The C6–N1 π bond order in 4-borylpyridine from energy bounds alone

4-Borylpyridine, C₅H₆BN, is the planar ring N–CH–CH–C(BH₂)–CH–CH, numbered 1 to 6 in that order, with B7 on C4. The ring atoms lie on a circle in the yz plane, with z pointing from its centre to N1 and numbers increasing from +z towards +y, and outside bonds are radial (120° angles within substituents). Its bonds, and their symmetric copies, are N1–C2 = 1.33, C2–C3 = 1.40, C3–C4 = 1.41, C4–B7 = 1.55, C–H = 1.09 and B–H = 1.19 Å. Ĥ is the Coulomb Hamiltonian of 6 π electrons (42 more are frozen) in 7 orbitals: π₁² π₂² π₃² of Hartree–Fock (RHF) in cc-pVDZ, and the 4 virtual π combinations closest to the STO-3G space. Its rounded integrals define a finite-basis problem, not the continuum one. Energies are in mEh, with totals counted from E(RHF) = −271.967 Eh. The Fock levels are π₁ −541 (28% on N1), π₂ −385 (37% on C4), π₃ −348, π₄ 133 (47% on B7), π₅ 224, π₆ 291 (41% on B7) and π₇ 461 (24% on C4). Percentages are uncertified weights of orbitals on atoms and, below, of vectors in excitations i → a of the RHF determinant (only the largest are listed).

ψ is the lowest of 260 ¹A₁ states (in C₂v), and A is the C6–N1 π bond order, ½(u†v + v†u) summed over spin, for their atomic p_x orbitals u and v, averaged over its C₂v images. Operators are projected on these states. Atomic orbitals are the valence STO-3G functions, projected on the active orbitals and Löwdin-orthogonalized. Enclose ⟨A⟩ in ψ from the concavity of the lowest energy of Ĥ + λA, using a sharp floor under the second level and these trial states, found anew at each λ in fixed orbitals: configuration interaction truncated by excitation rank. Bounds are rounded outwards. Widths are taken from the printed bounds; other table entries, intermediate steps and diagnostics use unrounded values.

As exceptions, the worked example's bounds on ⟨A⟩, its δ, each λ* and ratios quoted in the text come from the printed numbers. The Ritz bound U is rounded up, and Temple's L down.

Shell by shell, RHF gives 2×0.2307 (π₁) + 2×0.1014 (π₂) ≈ 0.664. A's spectrum lies between A₋ = −0.71 and A₊ = 0.71. With ψ as a trial state, the lowest ¹A₁ level of Ĥ + λ(A − 0.66) obeys E₀(λ) ≤ E₀(0) + λ(⟨A⟩ − 0.66). So ⟨A⟩ is enclosed by a Ritz bound U ≥ E₀(0) and Temple's L = E − σ²/(β − E) ≤ E₀(±λ), where E and σ are a trial state's mean energy and spread. β is the second level (at λ = 0, 85% π₂ → π₄) rounded down, and is proved by an untimed Cholesky factorization after lifting the lowest state. λ is in mEh.

CISDT (134 functions) has U = −66.9. At λ = 200, L = −77.27 − 78.952²/(190 + 77.27) ≈ −100.6, so ⟨A⟩ ≥ 0.66 + (−100.6 + 66.9)/200 ≈ 0.49. At λ = −500, L = −63.76 − 60.368²/(290 + 63.76) ≈ −74.1, so ⟨A⟩ ≤ 0.66 + (−66.9 + 74.1)/500 ≈ 0.68.
λ | E | σ | β | L | ⟨A⟩
−2000 | −105.0 | 55.0 | 257 | −113.3 | ≤ 0.69
−1000 | −73.1 | 56.8 | 286 | −82.2 | ≤ 0.68
−500 | −63.8 | 60.4 | 290 | −74.1 | ≤ 0.68
−200 | −63.1 | 64.8 | 281 | −75.4 | ≤ 0.71
−100 | −64.5 | 67.1 | 275 | −77.8 | ≤ 0.77
0 | −66.9 | 70.0 | 265 | −81.7 | –
50 | −68.7 | 71.7 | 256 | −84.6 | ≥ 0.30
100 | −71.0 | 73.8 | 239 | −88.6 | ≥ 0.44
200 | −77.3 | 79.0 | 190 | −100.6 | ≥ 0.49
500 | −127.6 | 111 | 32 | −204.3 | ≥ 0.38
1000 | −541.4 | 159 | −325 | −658.9 | ≥ 0.06

Summed over excited states, the uncertified curvature −E₀″(0) is χ = 2×0.0990²/359 (36% π₁ → π₄) + 2×0.0693²/668 (22% π₃² → π₄²) + 2×0.0840²/713 (21% π₁ π₂ → π₄²) + 2×0.0647²/774 (27% π₁ π₃ → π₄ π₅) + … ≈ 0.000174. If the uncertainty δ = U − L(0) = 14.8 and χ stayed constant, ±λ would give a width of 2δ/λ + χλ, which is least, 0.14, at λ* = √(29.6/0.000174) ≈ 410. Of the actual 0.19, rounding aside, about 59% comes from the errors of L, 28% from curvature and the rest from the error of U. Upper bounds E cannot replace L: doing so at λ = ±20 would claim [0.6268, 0.6299], and miss the true 0.6233.

For each trial space, trying round λ in a range set by λ*, the excitation gap and A's spread, and with the width in units of 0.0410, the distance from RHF's 0.6643 to the uncertified true 0.6233:
trial | dimension | ms each | δ | λ* | best λ tried | lower | upper | width
RHF | 1 | <0.1 | 210 | 1600 | 200, −2000 | A₋ | A₊ | 35
CISD | 51 | 0.3 | 18 | 450 | 200, −1000 | 0.46 | 0.69 | 5.6
CISDT | 134 | 0.7 | 15 | 410 | 200, −500 | 0.49 | 0.68 | 4.6
CISDTQ | 222 | 2 | 0.27 | 56 | ±50 | 0.612 | 0.633 | 0.51
CISDTQ5 | 253 | 2 | 0.25 | 54 | ±50 | 0.613 | 0.632 | 0.46

From CISDT to CISDTQ5, δ shrinks 60-fold and the width 10-fold. The RHF value, 0.6643, is first excluded by CISDTQ, and CISDTQ5 proves that correlation in this space lowers ⟨A⟩ by 0.032 to 0.052. Of the uncertified shift, −0.0410, changes of occupation (chiefly π₁ −0.038, π₂ −0.079, π₃ −0.081, π₄ +0.058 and π₅ +0.078) supply −0.0290. The other −0.0120 is off-diagonal, A_pq times the density matrix, with its largest terms from π₄–π₆ (2×0.104×(−0.0374) ≈ −0.0078), π₁–π₂ (2×0.165×(−0.0101) ≈ −0.0033) and π₆–π₇ (2×0.133×(−0.00941) ≈ −0.0025).